Onsager's bound for Tl

In atomic units and in the continuum, 81 electrons around a fixed charge 81 have H = Σ (pᵢ²/2 − 81/rᵢ) + Σ 1/rᵢⱼ, with 3240 pairs. Bound the lowest energy E.

Final and intermediate bounds are rounded outwards (lower ones down, upper ones up), with their coefficients rounded in the safe direction. Gaps and percentages come from the printed numbers.

1. Bare shells. The repulsion is positive and can be dropped. The levels −6561/(2n²), with 2n² places each, fill as 2, 8, 18, 32, 21, so E ≥ −(6561/2)·(2 + 8/4 + 18/9 + 32/16 + 21/25) ≥ −29000.

2. Screened shells. Let v = δ/(e^(δr) − 1). Lowering the centrifugal 1/r² to v² + δv makes −81v solvable (Eckart), with levels −(81/n − nδ/2)²/2 for all ℓ < n. Once n²δ ≥ 162 a level counts as 0, which is higher. Their filled sum is at least
S = −(81 − δ/2)² − 4(81/2 − δ)² − 9(27 − 3δ/2)² − 16(81/4 − 2δ)² = −26244 + 2430δ − 177δ²/2, if δ ≥ 6.48, which unbinds n = 5 and leaves 21 of the 81 at zero energy.
A cloud with potential Q(1/r − v) turns p²/2 − 81/r into Q/81 of the screened operator plus 1 − Q/81 of the bare one, and each is filled separately.

3. Onsager's inequality. The kernel (1 − e^(−μr))/r < 1/r is positive definite, and completing its square about a potential u(r)/r with u(0) = 0 gives Σ 1/rᵢⱼ ≥ Σ u(rᵢ)/rᵢ − ½∫(u′² + u″²/μ²)dr − 81μ/2. For u = Q(1 − rv) the integral term is Q²(δ + δ³/(5μ²))(15 − π²)/36, and (15 − π²)/36 < 1/7. The best μ/δ is near (4Q²/2835)^(1/3). Here and below, the rows show the best Q from a scan of integers, and a few others.
Q = 40, μ = 1.3δ: E ≥ (40/81)S − (41/81)·29000 − (1600/7 + 1600/(35·1.3²) + 81·1.3/2)δ ≥ −27640 + 891.7δ − 43.71δ², at least −23100 for δ = 10.
Q = 60, μ = 1.7δ: E ≥ (20/27)S − (7/27)·29000 − (3600/7 + 3600/(35·1.7²) + 81·1.7/2)δ ≥ −26960 + 1181δ − 65.56δ², at least −21650 for δ = 9.
Q = 81, μ = 2.1δ: E ≥ S − (6561/7 + 6561/(35·2.1²) + 81·2.1/2)δ ≥ −26250 + 1365δ − 88.5δ², at least −20990 for δ = 7.7.

4. A trial state. For this bound, take the filling 1s² 2p⁶ 2s² 3d¹⁰ 3s² 3p⁶ 4f¹⁴ 4s² 4p⁶ 4d¹⁰ 5g¹⁸ 5s² 5p¹, which needn't be the atom's own. Average over determinants and drop exchange. By Newton's theorem each pair repels by at most ⟨1/r⟩ of its later member, so each subshell sees a point charge Z* and can be hydrogenic. Within a nodeless one there is a further factor 1 − C(4n, 2n)/16ⁿ, at most 5/8 for 1s, 0.73 for 2p, 0.78 for 3d, 0.81 for 4f and 0.83 for 5g. Some combination of hydrogenic 2p, 3p, 4p and 5p is orthogonal to the 2p, 3p and 4p already chosen, and serves as 5p with energy at most −Z*²/50; likewise for 2s, 3s, 3p, 4s, 4p, 4d and 5s.
1s²: Z* = 81 − 5/16 = 80.6875, energy −2·80.6875²/2 ≤ −6510
2p⁶: Z* = 81 − 2 − 2.5·0.73 = 77.175, energy −6·77.175²/8 ≤ −4466
2s²: Z* = 81 − 8 − 0.5 = 72.5, energy −2·72.5²/8 ≤ −1314
3d¹⁰: Z* = 81 − 10 − 4.5·0.78 = 67.49, energy −10·67.49²/18 ≤ −2530
3s²: Z* = 81 − 20 − 0.5 = 60.5, energy −2·60.5²/18 ≤ −406
3p⁶: Z* = 81 − 22 − 2.5 = 56.5, energy −6·56.5²/18 ≤ −1064
4f¹⁴: Z* = 81 − 28 − 6.5·0.81 = 47.735, energy −14·47.735²/32 ≤ −996
4s²: Z* = 81 − 42 − 0.5 = 38.5, energy −2·38.5²/32 ≤ −92
4p⁶: Z* = 81 − 44 − 2.5 = 34.5, energy −6·34.5²/32 ≤ −223
4d¹⁰: Z* = 81 − 50 − 4.5 = 26.5, energy −10·26.5²/32 ≤ −219
5g¹⁸: Z* = 81 − 60 − 8.5·0.83 = 13.945, energy −18·13.945²/50 ≤ −70
5s²: Z* = 81 − 78 − 0.5 = 2.5, energy −2·2.5²/50 = −0.25
5p¹: Z* = 81 − 80 = 1, energy −1²/50 = −0.02
The sum is −17890.27, and rounding up, E ≤ −17890.

Result: −20990 ≤ E ≤ −17890. Relative to the trial state's total binding, 17890, the gaps are 62.1% (no repulsion) and 17.3% (Onsager). Screening with Q = 81 closes 72.1% of the first gap.

Uncertified slack: at Q = 81 and δ = 7.7 the true one-particle levels are 1s² −2976, 2s² −538, 2p⁶ −533, 3s² −119, 3p⁶ −115, 3d¹⁰ −105, 4s² −12, 4p⁶ −8.6, 4d¹⁰ −1.9, with 35 left near zero. They sum to about −12299, against S ≈ −12780, so step 2 loses 481. A numerical mean field with exchange gives −18962, which is 1072 below the trial bound. That leaves 1547 of the gap 3100 to Onsager's step and that estimate's own error.

Second case. Onsager's bound for Hs²⁷⁺. 81 electrons around a fixed charge 108 have H = Σ (pᵢ²/2 − 108/rᵢ) + Σ 1/rᵢⱼ, with 3240 pairs.

1. Bare shells. The levels −5832/n², with 2n² places each, fill as 2, 8, 18, 32, 21, so E ≥ −5832·(2 + 8/4 + 18/9 + 32/16 + 21/25) ≥ −51560.

2. Screened shells. Their filled sum is at least
S = −(108 − δ/2)² − 4(54 − δ)² − 9(36 − 3δ/2)² − 16(27 − 2δ)² = −46656 + 3240δ − 177δ²/2, if δ ≥ 8.64, which unbinds n = 5 and leaves 21 of the 81 at zero energy.

3. Onsager's inequality. The kernel (1 − e^(−μr))/r < 1/r is positive definite, and completing its square about a potential u(r)/r with u(0) = 0 gives Σ 1/rᵢⱼ ≥ Σ u(rᵢ)/rᵢ − ½∫(u′² + u″²/μ²)dr − 81μ/2. The best μ/δ is near (4Q²/2835)^(1/3).
Q = 40, μ = 1.3δ: E ≥ (10/27)S − (17/27)·51560 − (1600/7 + 1600/(35·1.3²) + 81·1.3/2)δ ≥ −49750 + 891.7δ − 32.78δ², at least −43700 for δ = 14.
Q = 60, μ = 1.7δ: E ≥ (5/9)S − (4/9)·51560 − (3600/7 + 3600/(35·1.7²) + 81·1.7/2)δ ≥ −48840 + 1181δ − 49.17δ², at least −41750 for δ = 12.
Q = 81, μ = 2.1δ: E ≥ (3/4)S − (1/4)·51560 − (6561/7 + 6561/(35·2.1²) + 81·2.1/2)δ ≥ −47890 + 1365δ − 66.38δ², at least −40880 for δ = 10.
Q = 91, μ = 2.3δ: E ≥ (91/108)S − (17/108)·51560 − (8281/7 + 8281/(35·2.3²) + 81·2.3/2)δ ≥ −47430 + 1409δ − 74.57δ², at least −40780 for δ = 9.4.

4. A trial state.
1s²: Z* = 108 − 5/16 = 107.6875, energy −2·107.6875²/2 ≤ −11596
2p⁶: Z* = 108 − 2 − 2.5·0.73 = 104.175, energy −6·104.175²/8 ≤ −8139
2s²: Z* = 108 − 8 − 0.5 = 99.5, energy −2·99.5²/8 ≤ −2475
3d¹⁰: Z* = 108 − 10 − 4.5·0.78 = 94.49, energy −10·94.49²/18 ≤ −4960
3s²: Z* = 108 − 20 − 0.5 = 87.5, energy −2·87.5²/18 ≤ −850
3p⁶: Z* = 108 − 22 − 2.5 = 83.5, energy −6·83.5²/18 ≤ −2324
4f¹⁴: Z* = 108 − 28 − 6.5·0.81 = 74.735, energy −14·74.735²/32 ≤ −2443
4s²: Z* = 108 − 42 − 0.5 = 65.5, energy −2·65.5²/32 ≤ −268
4p⁶: Z* = 108 − 44 − 2.5 = 61.5, energy −6·61.5²/32 ≤ −709
4d¹⁰: Z* = 108 − 50 − 4.5 = 53.5, energy −10·53.5²/32 ≤ −894
5g¹⁸: Z* = 108 − 60 − 8.5·0.83 = 40.945, energy −18·40.945²/50 ≤ −603
5s²: Z* = 108 − 78 − 0.5 = 29.5, energy −2·29.5²/50 ≤ −34
5p¹: Z* = 108 − 80 = 28, energy −28²/50 ≤ −15
The sum gives E ≤ −35310.

Result: −40780 ≤ E ≤ −35310. Relative to the trial state's total binding, 35310, the gaps are 46.0% (no repulsion) and 15.5% (Onsager). Screening with Q = 91 closes 66.3% of the first gap.

Uncertified slack: at Q = 91 and δ = 9.4 the true one-particle levels are 1s² −5414, 2s² −1067, 2p⁶ −1061, 3s² −304, 3p⁶ −298, 3d¹⁰ −286, 4s² −83, 4p⁶ −78, 4d¹⁰ −69, 4f¹⁴ −53, 5s² −24, 5p⁶ −21, 5d¹⁰ −17, 6s² −11, 6p¹ −10. They sum to about −27026, against (91/108)S − (17/108)·51560 ≈ −28355, so step 2 loses 1329. A numerical mean field with exchange gives −37275, which is 1965 below the trial bound. That leaves 2176 of the gap 5470 to Onsager's step and that estimate's own error.